Three protons and five neutrons in the 0h11/2 shell with J = 0 and J = 11 pairing: bounds on the lowest I = 3, T = 1 level

Three protons and five neutrons occupy one j = 11/2 orbit, a finite basis of 24 states. In MeV,
H = −n₀ − 0.25 n₁₁,
where n_J counts the pairs of angular momentum J = 0, …, 11 (isospin 1 for even J, 0 for odd). Bound E, the lowest of the 225 levels with total spin I = 3 and isospin T = 1.

Bounds are rounded outwards (lower ones down, upper ones up), and the certificate's collected terms down. Gaps and percentages come from the printed numbers.

⟨H⟩ depends only on the mean n_J ≥ 0, so minimizing it under any conditions that every state obeys bounds E from below. There are 8·7/2 = 28 pairs, so E ≥ 28·(−1) = −28. Written as a sum over pairs, T² fixes Y = n₀ + n₂ + n₄ + n₆ + n₈ + n₁₀ at T(T + 1)/2 + 3·8·6/8 = 19. Likewise I² fixes X = 2 n₁ + 6 n₂ + 12 n₃ + 20 n₄ + 30 n₅ + 42 n₆ + 56 n₇ + 72 n₈ + 90 n₉ + 110 n₁₀ + 132 n₁₁ at I(I + 1) + 8·6·j(j + 1) = 12 + 1716 = 1728. These sum rules give −16.35, at n₀ = 155/11, n₁₀ = 54/11 and n₁₁ = 9.

The square of the rank-k multipole operator (k = 2, …, 11) can't be negative. Recoupled into pairs, it is G_k = 8 + 2 Σ R_k(J) n_J ≥ 0, with R_k(J) = −12(−1)^J{11/2 11/2 J; 11/2 11/2 k} (a 6j symbol). The isovector one (k ≥ 1) is G′_k = 24 + 2 (Σ_(J even) − 3 Σ_(J odd)) R_k(J) n_J ≥ 0. The SO(5) quasi-spin Casimir gives n₀ = [(8 − v)(22 − v)/4 + t(t + 1) − 2]/12 at seniority v and reduced isospin t. State counting allows (v, t) = (2, 0), (4, 2), (4, 1), (6, 2) and (6, 1), with n₀ = 7/3, 11/6, 3/2, 1 and 2/3, and two more, down to 0, so n₀ ≤ 7/3.

Of these 22 inequalities the minimum violates twelve. Each step imposes the violated one that raises the bound most. Only the closest runners-up are named, and bounds come from the unrounded minima.
1. Imposing n₀ ≤ 7/3 gives E ≥ −4.59, at n₀ = 7/3, n₄ = 80/11, n₆ = 310/33 and n₁₁ = 9. In its place, G₁₁ (which was −20) would give −9.22, G₉ (which was −20) would give −9.26 and G₇ (which was −21) would give −9.33.
2. G′₁ = 24 − (286 n₀ − 834 n₁ + 262 n₂ − 714 n₃ + 206 n₄ − 498 n₅ + 118 n₆ − 186 n₇ − 2 n₈ + 222 n₉ − 154 n₁₀ + 726 n₁₁)/143 is −44.6 there. Imposing G′₁ ≥ 0 gives E ≥ −3.82, at n₀ = 7/3, n₁ ≈ 3.07, n₂ = 413/48, n₁₀ = 129/16 and n₁₁ ≈ 5.93. In its place, G₉ (which was −4.8) would give no gain and G′₂ (which was −4.9) would give no gain.
3. G₃ = 8 − (6006 n₀ + 4998 n₁ + 3198 n₂ + 1006 n₃ − 1058 n₄ − 2450 n₅ − 2730 n₆ − 1722 n₇ + 294 n₈ + 2358 n₉ + 2574 n₁₀ − 2178 n₁₁)/3003 is −13.5 there. Imposing G₃ ≥ 0 gains nothing, but moves the minimum to n₀ = 7/3, n₁ ≈ 3.065, n₂ ≈ 0.1714, n₄ ≈ 9.745, n₁₀ ≈ 6.751 and n₁₁ ≈ 5.935.
4. G′₂ = 24 + (10010 n₀ − 27510 n₁ + 7562 n₂ − 15990 n₃ + 2690 n₄ + 210 n₅ − 2590 n₆ + 13314 n₇ − 5110 n₈ + 12090 n₉ − 550 n₁₀ − 18150 n₁₁)/5005 is −4.95 there. Imposing G′₂ ≥ 0 gives E ≥ −3.79, at n₀ = 7/3, n₁ ≈ 1.42, n₂ ≈ 1.44, n₃ ≈ 1.78, n₄ ≈ 8.28, n₁₀ ≈ 6.95 and n₁₁ ≈ 5.80. In its place, G₇ (which was −4.0) would give no gain.
5. G₇ = 8 − (461890 n₀ + 100130 n₁ − 204782 n₂ − 132430 n₃ + 127585 n₄ + 135185 n₅ − 114855 n₆ − 107031 n₇ + 182055 n₈ − 102985 n₉ + 27775 n₁₀ − 3025 n₁₁)/230945 is −0.32 there. Imposing G₇ ≥ 0 gives E ≥ −3.79, at n₀ = 7/3, n₁ ≈ 1.40, n₂ ≈ 1.54, n₃ ≈ 1.80, n₄ ≈ 8.05, n₆ ≈ 0.154, n₁₀ ≈ 6.93 and n₁₁ ≈ 5.80.
Now all 22 hold. For a certificate, subtract the conditions with rounded multipliers, collect terms, and give all 28 pairs the lowest coefficient:
H ≥ H − 0.9938 (7/3 − n₀) − 0.01959 G′₁ − 0.004541 G₃ − 0.005846 G′₂ − 0.001453 G₇ − 0.1063 (Y − 19) + 0.0004518 (X − 1728)
≥ −1.7383 − 0.0731 n₀ − 0.0731 n₁ − 0.0730 n₂ − 0.0731 n₃ − 0.0730 n₄ − 0.0578 n₅ − 0.0730 n₆ − 0.0191 n₇ − 0.0665 n₈ + 0.0598 n₉ − 0.0730 n₁₀ − 0.0731 n₁₁
≥ −1.7383 − 28·0.0731 ≥ −3.79.
Leaving out one group at a time, the linear program falls to −4.90 without seniority, to −4.42 without the G′_k and to −3.80 without the odd-rank G_k, and can spare the even-rank G_k.

Trial states in this sector bound E from above. One of greatest G₂, with n_J ≈ 0.68, 0.83, 4.03, 1.40, 3.83, 1.18, 2.77, 0.53, 1.40, 0.81, 6.29, 4.25, gives E ≤ −1.74. The best I = 3, T = 1 vector in 7,792 determinants (1 s), with n_J ≈ 2.29, 0.51, 1.36, 1.45, 2.51, 0.98, 3.50, 1.36, 4.22, 2.12, 5.12, 2.58, gives E ≤ −2.93. The best vector's excess of 0.86 MeV over −3.79 comes from the certificate's terms (multiplier times value in the unrounded state), led by 0.01959·15.0 for G′₁ (34%), 0.1329·2.12 for n₉ (33%), 0.005846·17.3 for G′₂ (12%), 0.054·1.36 for n₇ (9%) and 0.9938·0.0407 for (7/3 − n₀) (5%).

For O of the form a†a†a† (T1) or a†a†a (T2), the three-body terms of O†O + OO† ≥ 0 cancel, which leaves 61 matrix conditions on the n_J, of size ≤ 12. Step 5 violates 23, above all T2 at rank 7/2 and isospin 1/2. That one implies −28 n₀ − 55 n₁ + 60 n₂ − n₃ + 3 n₄ − 3 n₅ + 25 n₆ + 69 n₇ − 17 n₈ + 61 n₉ − n₁₀ − 23 n₁₁ ≥ 0, where step 5 has −164, and this cut alone gives −3.78. With all 61, a minimum (uncertified) has n_J ≈ 2.33, 0.87, 2.37, 1.24, 4.33, 1.10, 2.54, 0.38, 1.34, 0.72, 6.08, 4.69.
conditions | E ≥ | gap | time
sum rules | −16.35 | 678% | <1 ms
linear program | −3.79 | 43% | 3 ms
+ T1 | −3.79 | 43% | 40 ms
+ T2 | −3.51 | 29% | 0.1 s
Gaps to the upper bound are shares of the 1.98 MeV of binding below −0.95, the mean energy of all T = 1 states. So −3.51 ≤ E ≤ −2.93 MeV, with the lower bound from the T2 row, whose own certificate isn't printed.

Nearby spins have these numbers of levels, two lower bounds and upper bound.
I | levels | linear program | + T1, T2 | E ≤
0 | 26 | −3.28 | −3.06 | −2.54
1 | 107 | −3.78 | −3.51 | −2.85
2 | 154 | −3.95 | −3.65 | −3.08
3 | 225 | −3.79 | −3.51 | −2.93
4 | 260 | −3.96 | −3.65 | −3.17
5 | 314 | −3.80 | −3.51 | −2.99
6 | 331 | −3.97 | −3.65 | −3.21
7 | 364 | −3.81 | −3.51 | −3.01
A further trial vector, of unrestricted spin, puts the lowest T = 1 level at or below −3.22. Run on all 32 possible spins, listed or not, the linear program leaves I = 0, 1, 2, 3, 4, 5, 6, 7, 8, 9, 10, 11, 12, 13, 14 or 16 for it, the least bound among the rest being −3.12 at I = 19. Adding T1 and T2 leaves 1 ≤ I ≤ 11, the least bound among the rest being −3.12 at I = 19, where only the linear program was run.